Boundary terms in a cluster bound for the extended Hubbard model on the Cairo pentagonal lattice at n = 1

Spin-½ electrons move on an infinite two-dimensional lattice with sites A, B, C, D, E and F in each cell. Each cell's bonds, with the far end's cell offset in brackets, are of two types:
  α: A–C, A–E, B–D, B–E, B–F(1,0), D–A(1,0), B–C(0,1), F–A(0,1)
  β: C–D, E–F
Coordination numbers are 4 for A and B, and 3 for C, D, E and F.

  H = Σ_bonds [−t T_ij + V q_i q_j] + Σ_sites (U/2) q_i²,

with T_ij = Σ_σ (c†_iσ c_jσ + h.c.) and q_i = n_i − 1. Here t = 1, V = −0.5 and U = 4. There is n = 1 electron per site, and e is the ground-state energy per site.

Take the cluster A00 B00 C00 D00 E00 F00, with sites numbered 1 to 6 in that order. Sites are named by position, so B10 is site B of cell (1,0). Which equalities between the means of equivalent operators raise its lower bound on e most, once the weights of H's own terms are optimized?

Bounds are rounded outwards (lower ones down, upper ones up). Gaps and percentages come from the printed numbers.

Averaging a ground state over the lattice's symmetries keeps its energy and gives equivalent terms equal means. The equivalent sites are A ~ B and C ~ D ~ E ~ F. So if a cluster operator h has the same total coefficient, for each type of term, as one cell of H − μ Σ q_i, then 6e = ⟨h⟩, which is at least the lowest level λ of h over all sectors of particle number and Sᶻ. Each bound has its own best μ, and a cluster's means refer to a mixture of the lowest states of h with the right density. The cluster has the bonds α 13 15 24 25, β 34 56. Equal weights give
  h = −2(T_13 + T_15 + T_24 + T_25) − (T_34 + T_56) + 2(q_1² + q_2² + q_3² + q_4² + q_5² + q_6²) − (q_1 q_3 + q_1 q_5 + q_2 q_4 + q_2 q_5) − 0.5(q_3 q_4 + q_5 q_6) − μ[(q_1 + q_2 + q_3 + q_4 + q_5 + q_6)],
and e ≥ −1.2030 at μ ≈ 0.00. The largest sector has 400 states. Some of the means that should agree are (uncertified)
  q_3² 0.258, q_5² 0.307, q_6² 0.141;
  T_13 1.483, T_15 0.910;
  q_1 q_3 −0.185, q_1 q_5 −0.080;
  T_34 0.346, T_56 1.046;
  q_3 q_4 −0.013, q_5 q_6 −0.083;
  q_3 0.001, q_5 −0.018, q_6 −0.044.
The optimized weights, at μ = −0.45, round to
  h = −2.94(T_13 + T_24)/2 − 5.06(T_15 + T_25)/2 − 1.36 T_34 − 0.64 T_56 + 4(q_1² + q_2²)/2 + 2.26(q_3² + q_4²)/2 + 5.4 q_5² + 0.34 q_6² − 2.98(q_1 q_3 + q_2 q_4)/2 − 1.02(q_1 q_5 + q_2 q_5)/2 − 1.87 q_3 q_4 + 0.87 q_5 q_6 + 0.9(q_1 + q_2)/2 + 1.23(q_3 + q_4)/2 + 0.75 q_5 − 0.18 q_6.
With 0, 1, 2, … electrons the lowest levels are about 4.30, −2.20, −5.42, −5.99, −6.05, −6.310, −6.312, −6.314, −6.05, −4.05, −2.22, 1.86, 9.70. The proved minimum gives e ≥ −6.3140/6 ≥ −1.0524. A separate certificate, not shown, has less rounded coefficients, and its own minimum over all particle numbers gives −1.0520.

Upper bounds come from trial states. Uncorrelated sites, filled at random so as to minimize just the on-site terms, have energy 0. A Hartree–Fock state in a doubled cell (local spins up to 0.37, hardly any net spin) gives e ≤ −0.6097. Separate strips holding 9/10 of the bonds, in matrix-product states of bond dimension 120, give e ≤ −0.6359. A gap is the distance from a lower bound to −0.6359, relative to the energy 0.6359 gained over the uncorrelated sites.

If operators O₁ and O₂ are equivalent in the lattice, a multiple of O₁ − O₂ may be added to h, and the best one forces ⟨O₁⟩ = ⟨O₂⟩. Below, operators are averaged over the permutations generated by (1 2)(3 4). We write S_i for the spin at i, P_ij = c†_i↑ c†_i↓ c_j↓ c_j↑ + h.c., X_ij = Σ_σ (c†_iσ c_jσ + h.c.)(n_i,−σ − ½), Y_ij = Σ_σ (c†_iσ c_jσ + h.c.)(n_i,−σ − n_j,−σ)², S_ij = ½ c†_i σ c_j + h.c. (σ being the Pauli matrices) and R_kij = c†_k↑ c†_k↓ (c_i↓ c_j↑ + c_j↓ c_i↑) + h.c. For the five types of operator whose means disagree most, among simple ones on up to three orbitals, imposing just the most violated relation gives
  T_16 − T_14, with mean 0.392: e ≥ −1.0071;
  Y_16 − Y_14, with mean 0.210: e ≥ −1.0281;
  S_1·S_34 − S_1·S_56, with mean 0.103: e ≥ −1.0411;
  q_5² T_16 − q_3² T_14, with mean 0.096: e ≥ −1.0377;
  R_156 − R_134, with mean 0.092: e ≥ −1.0427.
Each step below makes such trials and keeps the best, reoptimizing all coefficients. An arrow is a translation, and ~ another symmetry.
step | O₁ | O₂ | their sites | ⟨O₁⟩, ⟨O₂⟩ before | both after | lower bound | its rise as a share of the starting gap
1 | T_16 | T_14 | A00 F00 ~ A00 D00 | 0.129, −0.263 | −0.067 | −1.0071 | 11%
2 | S_3·S_14 | S_5·S_16 | C00 A00 D00 ~ E00 A00 F00 | −0.165, −0.264 | −0.231 | −0.9985 | 2.1%
3 | S_1·S_6 | S_1·S_4 | A00 F00 ~ A00 D00 | 0.091, −0.002 | 0.011 | −0.9939 | 1.1%
4 | S_1·S_34 | S_1·S_56 | A00 C00 D00 ~ A00 E00 F00 | 0.060, −0.006 | 0.018 | −0.9898 | 1.0%
5 | X_34 | X_65 | C00 D00 ~ F00 E00 | 0.015, −0.031 | 0.008 | −0.9886 | 0.3%
6 | q_6² T_15 | q_3² T_24 | F00 A00 E00 ~ C00 B00 D00 | 0.275, 0.248 | 0.266 | −0.9877 | 0.2%
7 | P_16 | P_14 | A00 F00 ~ A00 D00 | −0.007, −0.026 | −0.018 | −0.9858 | 0.5%
8 | S_3·S_24 | S_6·S_15 | C00 B00 D00 ~ F00 A00 E00 | 0.028, 0.008 | 0.012 | −0.9849 | 0.2%
9 | q_1² S_3·S_4 | q_1² S_5·S_6 | A00 C00 D00 ~ A00 E00 F00 | −0.030, −0.041 | −0.036 | −0.9842 | 0.2%
10 | Y_14 | Y_16 | A00 D00 ~ A00 F00 | −0.045, −0.061 | −0.053 | −0.9839 | 0.1%
11 | X_15 | X_13 | A00 E00 ~ A00 C00 | −0.010, −0.026 | −0.017 | −0.9837 | 0.05%
12 | X_51 | X_31 | E00 A00 ~ C00 A00 | 0.004, −0.014 | 0.001 | −0.9829 | 0.2%

Optimizing the weights of H's terms imposes 8 relations and gives −1.0520. Whole families add to that:
family | more relations | lower bound | share of that gap closed
+ T_ij | 1 | −1.0071 | 11%
+ S_k·S_ij | 3 | −1.0240 | 6.7%
+ Y_ij | 3 | −1.0270 | 6.0%
+ q_k² T_ij | 3 | −1.0367 | 3.7%
+ R_kij | 3 | −1.0374 | 3.5%
+ q_k T_ij | 3 | −1.0416 | 2.5%
+ q_k S_i·S_j | 3 | −1.0455 | 1.6%
+ S_i·S_j | 3 | −1.0465 | 1.3%
+ X_ij | 6 | −1.0465 | 1.3%
+ q_k² S_i·S_j | 3 | −1.0490 | 0.7%
+ P_ij | 3 | −1.0495 | 0.6%
+ q_k q_i q_j | 1 | −1.0511 | 0.2%
+ q_i² q_j² | 3 | −1.0512 | 0.2%
+ q_i q_j² | 6 | −1.0513 | 0.2%
+ the families on up to two orbitals together | 26 | −0.9946 | 14%
+ the families on up to three orbitals together | 45 | −0.9793 | 17%
The first eight families' largest mismatches at the optimized weights are T_16 0.129 against T_14 −0.263; S_1·S_34 0.062 against S_1·S_56 −0.041; Y_16 0.058 against Y_14 −0.152; q_5² T_16 0.043 against q_3² T_14 −0.053; R_156 0.035 against R_134 −0.057; q_3 T_24 0.023 against q_6 T_15 −0.041; q_6 S_1·S_5 0.014 against q_3 S_2·S_4 −0.011; S_1·S_6 0.080 against S_1·S_4 −0.007.
The family q_i q_j, with one relation, gains next to nothing alone and has no row. The last row took 2 s from a warm start, and the twelve chosen relations reach 95% of its gain over their starting point.

The gap 0.3434 of the best bound splits among the terms of H by the difference of their uncertified means:
term | coefficient per site | mean in the bound | in the best trial state | part of the gap
q_i² on A and B | 2/3 | 0.2772 | 0.2239 | −0.036
q_i² on C, D, E and F | 4/3 | 0.2725 | 0.2012 | −0.095
T_ij on α bonds | −4/3 | 0.9756 | 0.6037 | 0.496
q_i q_j on α bonds | −2/3 | −0.0818 | −0.0423 | −0.026
T_ij on β bonds | −1/3 | 0.8766 | 0.8637 | 0.004
q_i q_j on β bonds | −1/6 | −0.0662 | −0.0664 | 0.00003

Result: −0.9793 ≤ e ≤ −0.6359, a gap of 54%. The lower bound comes from adding the families on up to three orbitals together, by a separate certificate that is not shown. The best mean-field energy found, −0.6097, is too high by 0.0262 to 0.3696.